8 repelling beads joined by 7 springs into a tree

Classical beads a to h move in a plane. Each of the springs ab, bc, bh, cd, cg, de, df has the energy r²/2, and each of the 28 pairs of beads adds −ln r, r being their distance. Springs can cross. Enclose the lowest energy E₀.

Bounds are rounded outwards (lower ones down, upper ones up), the best c down, and energies in other dimensions up. Unless stated otherwise, gaps come from the printed bounds.

For any w > 0, −ln r ≥ m(w) − wr²/2 with m = (1 + ln w)/2, and equality at w = 1/r². Giving each pair a weight w leaves Σ m(w) plus a quadratic form in the positions, with the matrix Ω = L − L(w), where L is the springs' graph Laplacian and L(w) that of the weights. So Ω ⪰ 0 proves E₀ ≥ Σ m(w).

Equal weights. The degrees are 1, 3, 3, 3, 1, 1, 1, 1, and det(λ − L) = λ(λ − 1)²(λ² − 4λ + 1)(λ³ − 8λ² + 17λ − 8). Its lowest nonzero root, 0.26795, must cover the eigenvalue 8w of L(w), so w = 0.03349 (rounded down) and E₀ ≥ −33.56.

Paths. There are 7, 9, 8, 4 pairs at graph distances D = 1, 2, 3, 4. Try w = c/D². By Cauchy–Schwarz a pair's r² is at most D times the sum of r² along a shortest path, so it loads each spring there by c/D, shared equally among such paths. The loads, divided by c, are
bc cd: 1 + 4/2 + 6/3 + 4/4 = 6
cg: 1 + 2/2 + 4/3 = 3.3333
ab bh de df: 1 + 2/2 + 2/3 + 2/4 = 3.1667
Loads up to 1 keep Ω ⪰ 0, so c ≈ 0.1667. The unrounded c gives m ≈ −0.3959, −1.0890, −1.4945, −1.7822 and E₀ ≥ −31.66. Testing Ω directly allows c = 0.2281, for −27.27.

Free weights. E is convex in the Gram matrix of the beads, so its minimum in 7 dimensions is easy to find, and its unrounded distances give the best w, here rounded down.
pairs | D | r | w | m | r in 2D
ab bh de df | 1 | 1.649 | 0.367 | −0.0012 | 1.64–1.66
bc cd | 1 | 2.738 | 0.133 | −0.5087 | 2.74
cg | 1 | 1.459 | 0.469 | 0.1214 | 1.44
ac ce cf ch | 2 | 4.158 | 0.0578 | −0.9254 | 4.16–4.18
ah ef | 2 | 2.051 | 0.237 | −0.2198 | 2.03
bd | 2 | 5.363 | 0.0347 | −1.1805 | 5.38
bg dg | 2 | 3.352 | 0.089 | −0.7096 | 3.34
ad be bf dh | 3 | 6.714 | 0.0221 | −1.4061 | 6.58–6.90
ag eg fg gh | 3 | 4.663 | 0.0459 | −1.0406 | 4.35–4.95
ae af eh fh | 4 | 8.031 | 0.0155 | −1.5835 | 7.53–8.34
Ω has the diagonal 0.239, 1.965, 2.034, 1.965, 0.239, 0.239, 0.169, 0.239, and exact elimination finds only the positive pivots 0.239, 0.290, 0.262, 0.353, 0.001, 0.0006, 0.0005. So E₀ ≥ −23.763. Weights of 14 digits (<0.01 s) give −23.738, and with the best of 150 descents in 2D,
−23.738 ≤ E₀ ≤ −23.711.

Relative to the spring energy, which the virial theorem fixes at 14, the gap is 70% with equal weights, 57% with paths, 25% with the best c and 0.19% with free weights. The relaxed optimum spans 4 dimensions (numerically), with Σx² = 76.8, 4.28, 2.10, 2.10 along its principal axes. The trial has Σx² = 77.7, 8.07. Of the gap, from unrounded values, 0.4% is the quadratic form Ω, and the tangents lose 99.6%, led by the rows of ag (64.0%), ae (23.5%) and ad (9.4%). The best energies found in 1D (−21.792) and in 3D (−23.736) obey the same bound.